Sum-rule bounds on the frontier π polarizability of isoalloxazine

Isoalloxazine, C₁₀H₆N₄O₂, has the SMILES O=c1nc2[nH]c3ccccc3nc-2c(=O)[nH]1, whose order numbers its heavy atoms. It is held planar, with these (y, z) in Å: O1 (−1.45, 4.69), C2 (−0.85, 3.63), N3 (−1.49, 2.40), C4 (−0.75, 1.32), N5 (−1.37, 0.10), C6 (−0.70, −1.10), C7 (−1.37, −2.34), C8 (−0.62, −3.51), C9 (0.78, −3.47), C10 (1.45, −2.26), C11 (0.72, −1.05), N12 (1.39, 0.15), C13 (0.72, 1.25), C14 (1.44, 2.57), O15 (2.65, 2.69), N16 (0.57, 3.64). Hydrogens lie on the outer bisectors, with N–H = 1.01 Å and C–H = 1.09 Å. Ĥ is the Coulomb Hamiltonian of 18 π electrons (92 more are frozen) in 11 orbitals: π₁² π₂² π₃² π₄² π₅² π₆² π₇² π₈² π₉² of Hartree–Fock (RHF) in 6-31G, and the lowest 2 of the 7 virtual π combinations closest to the STO-3G space. Its rounded integrals define a finite-basis problem, not the continuum one. Energies are in Eh, with totals counted from E(RHF) = −749.397 Eh. The Fock levels are π₁ −0.682 (18% on N5), π₂ −0.629 (22% on N16), π₃ −0.579, π₄ −0.537, π₅ −0.516 (25% on N12), π₆ −0.442 (23% on N3), π₇ −0.419 (40% on N16), π₈ −0.373 (30% on C7), π₉ −0.334 (21% on N3), π₁₀ 0.057 (27% on N12) and π₁₁ 0.145 (23% on C4). Percentages are uncertified weights of orbitals on atoms and, below, of vectors in excitations i → a of the RHF determinant (only the largest are listed).

ψ is the lowest of 1210 ¹A′ states (in Cs). An excited state n, at ω above it, has strength s = |⟨n|Z|ψ⟩|², where Z sums the electrons' coordinates. Bound α_zz = 2Σs/ω, and likewise α_yy, in atomic units, from the sums m_k = Σsωᵏ, which are expectation values in ψ, and a sharp floor under ω. Bounds are rounded outwards. Widths are taken from the printed bounds; other table entries, intermediate steps and diagnostics use unrounded values.

Z takes ψ into 1209 excited ¹A′ states, as 37% π₉ → π₁₀, 18% π₉ → π₁₁ and 15% π₈ → π₁₀. The lowest (89% π₉ → π₁₀) has ω ≥ Δ = 0.224. Both ψ and Δ come from an untimed diagonalization, and are then verified. The sums are m₀ = 16.6834, m₁ = 5.33683, m₂ = 1.98507 and m₃ = 0.986042. Putting every ω at Δ gives Unsöld's α_zz ≤ 2m₀/Δ = 33.367/0.224 ≈ 149. The mean is a₁ = m₁/m₀ = 0.31989, so by convexity α_zz ≥ 33.367/0.31989 ≈ 104. With the variance b₁² = m₂/m₀ − a₁² ≈ 0.01666, the worst case is a 2×2 matrix with elements a₁, b₁ and a* that has one level at Δ. That needs a* = 0.224 + 0.01666/(0.31989 − 0.224) ≈ 0.3977, so α_zz ≤ 33.367/(0.31989 − 0.01666/0.3977) ≈ 121. From m₃ the true element is a₂ ≈ 0.9434, and 33.367/(0.31989 − 0.01666/0.9434) ≈ 110.4 is a lower bound again. In general the sums through m_2k fix k Lanczos steps, and α_zz = 2m₀/(a₁ − b₁²/(a₂ − b₂²/…)). As the derivatives of 1/ω alternate in sign, this is too low when cut off after a_k (Gauss), and too high when closed by the a* that puts a pole at Δ (Radau):
k | a_k | b_k | a* | α_zz ≥ | ≤ | width/middle
1 | 0.3199 | 0.1291 | 0.3977 | 104 | 121 | 15%
2 | 0.9434 | 0.4379 | 0.5754 | 110.4 | 114.1 | 3.3%
3 | 0.8798 | 0.4044 | 0.7612 | 112.37 | 113.32 | 0.84%
4 | 1.193 | 0.5693 | 0.9743 | 112.88 | 113.17 | 0.26%
5 | 1.503 | 0.7311 | 1.235 | 113.036 | 113.126 | 0.080%
6 | 2.093 | 0.9651 | 1.309 | 113.078 | 113.112 | 0.030%

The 6 steps take 9 ms. At k = 2, Gauss puts the rounded strengths 16.05 at 0.294 and 0.63 at 0.969, and Radau 6.92 at 0.224, 9.53 at 0.368 and 0.22 at 1.247. The uncertified spectrum's main lines are 4.69 at 0.225 (89% π₉ → π₁₀), 3.80 at 0.304 (50% π₉ → π₁₁) and 3.21 at 0.358 (65% π₈ → π₁₁). Radau's pole at Δ gives 54% of its bound, and the real level 37% of α_zz. The upper side has 26% of the unrounded slack. The oscillator strengths sum to 2m₁ = 10.7, against 18 active electrons.

Y takes ψ into 1209 excited ¹A′ states, as 36% π₉ → π₁₁, 19% π₇ → π₁₀ and 9.8% π₃ → π₁₀. The lowest (89% π₉ → π₁₀) has ω ≥ Δ = 0.224. Here m₀ = 5.930, so α_yy ≤ 11.86/0.224 ≈ 53.0, and then:
k | a_k | b_k | a* | α_yy ≥ | ≤ | width/middle
1 | 0.3708 | 0.09779 | 0.2891 | 31.9 | 35.2 | 9.8%
2 | 0.7660 | 0.3586 | 0.4936 | 33.09 | 33.71 | 1.9%
3 | 0.9286 | 0.3963 | 0.5850 | 33.35 | 33.50 | 0.45%
4 | 1.236 | 0.5570 | 0.7005 | 33.403 | 33.444 | 0.12%

By each table's last row, the difference α_zz − α_yy lies in [79.634, 79.709], and its sign is settled at k = 1. At a frequency ν < 0.224, 2/ω becomes 1/(ω − ν) + 1/(ω + ν). At k = 6, the ν² coefficient of α_zz lies in [1503.9, 1513.4], and α_zz(ν) in:
ν | k = 1 | k = 2 | k = 6
0.067 | [109, 130] | [116.3, 121.9] | [120.325, 120.418]
0.13 | [124, 171] | [136, 153] | [147.53, 148.25]
0.2 | [171, 503] | [204, 379] | [288, 326]